A particle in a convex heptagon

The vertices are A(0, 0), B(6, 0), C(8, 1), D(9, 5), E(2, 5), F(1, 4) and G(0, 2). Bound the lowest eigenvalue λ of the continuum −∇² with hard walls.

Bounds are rounded outwards (lower ones down, upper ones up), and mean energies are rounded up. Gaps and errors come from the printed bounds.

Each side has a linear function d that vanishes on it, and a point's distance from it is d/|∇d|.

side | function | length | value at (4, 5/2) | length/distance
AB | d₁ = y | 6 | 5/2 | 12/5
BC | d₂ = 2y + 6 − x | √5 | 7 | 5/7
CD | d₃ = y + 31 − 4x | √17 | 35/2 | 34/35
DE | d₄ = 5 − y | 7 | 5/2 | 14/5
EF | d₅ = x + 3 − y | √2 | 9/2 | 4/9
FG | d₆ = 2x + 2 − y | √5 | 15/2 | 2/3
GA | d₇ = x | 2 | 4 | 1/2

The area is S = 38.5, the perimeter P = 25.009, and the last column adds up to Q = 8.4968. As d₁ + d₄ = 5, the inradius is R ≤ 5/(1 + 1) ≤ 2.500. With j = 2.4048255… the first zero of J₀, the classical inequalities for convex regions give:

name | inequality | bound
Hersch | λ ≥ (π/2R)² | 0.3947
Makai | λ ≥ (πP/4S)² | 0.2602
Faber–Krahn | λ ≥ πj²/S | 0.4719
Pólya–Szegő | λ ≤ j²Q/2S | 0.6382
Pólya | λ ≤ (πP/2S)² | 1.042

Next, |∇ψ|² = (∂yψ)² + (∂xψ)². The longest chords in these directions are 5×(0, 1) (between E and (2, 0)) and (33/4)×(1, 0) (between G and (33/4, 2)). On a chord t×v, the squared derivative along v costs at least π²/t², so λ ≥ π²(1/25 + 16/1089) ≥ 0.5397.

Barta's bound is the infimum of −∇²φ/φ for a positive φ. With φ = d₁ d₃^0.9 d₄^0.9 d₅^0.1 d₆^0.4 d₇^0.6 that ratio is

1.53/d₃² + 0.09/d₄² + 0.18/d₅² + 1.2/d₆² + 0.24/d₇² − 1.8/(d₁d₃) + 1.8/(d₁d₄) + 0.2/(d₁d₅) + 0.8/(d₁d₆) + 1.62/(d₃d₄) + 0.9/(d₃d₅) + 6.48/(d₃d₆) + 4.32/(d₃d₇) − 0.18/(d₄d₅) − 0.72/(d₄d₆) − 0.24/(d₅d₆) − 0.12/(d₅d₇) − 0.96/(d₆d₇).

Exact Bernstein coefficients on 22 triangles show it to be at least 0.43. At (4.2, 2.5), where d = (2.5, 6.8, 16.7, 2.5, 4.7, 7.9, 4.2), it is 0.4310. This bound is below Faber–Krahn's.

Crouzeix–Raviart elements prove λ₂ ≥ 1.04, so Temple's bound is mean − variance/(1.04 − mean). The trial states are d₁d₂d₃d₄d₅d₆d₇ times a polynomial. The mean energy and variance below belong to the polynomial that is best for Temple, and Rayleigh's upper bound has its own.

degree | terms | mean | variance | Temple | Rayleigh | gap/Rayleigh | time
0 | 1 | 0.7113 | 0.268 | no bound | 0.7113 | – | 5 ms
1 | 3 | 0.6319 | 0.1794 | 0.1923 | 0.6283 | 69% | 6 ms
2 | 6 | 0.6160 | 0.1469 | 0.2695 | 0.5970 | 55% | 8 ms
4 | 15 | 0.6118 | 0.1157 | 0.3415 | 0.5769 | 41% | 10 ms
6 | 28 | 0.6107 | 0.0967 | 0.3854 | 0.5704 | 32% | 20 ms
8 | 45 | 0.6113 | 0.0847 | 0.4137 | 0.5678 | 27% | 40 ms

Lehmann–Goerisch with 851 quintic finite-element functions gives 0.5656382 ≤ λ ≤ 0.5656393. Measured from the latter, Temple's error at degree 8 is about 70 times Rayleigh's. At F, with 161.6°, ψ grows as r^1.11, but these polynomials as r².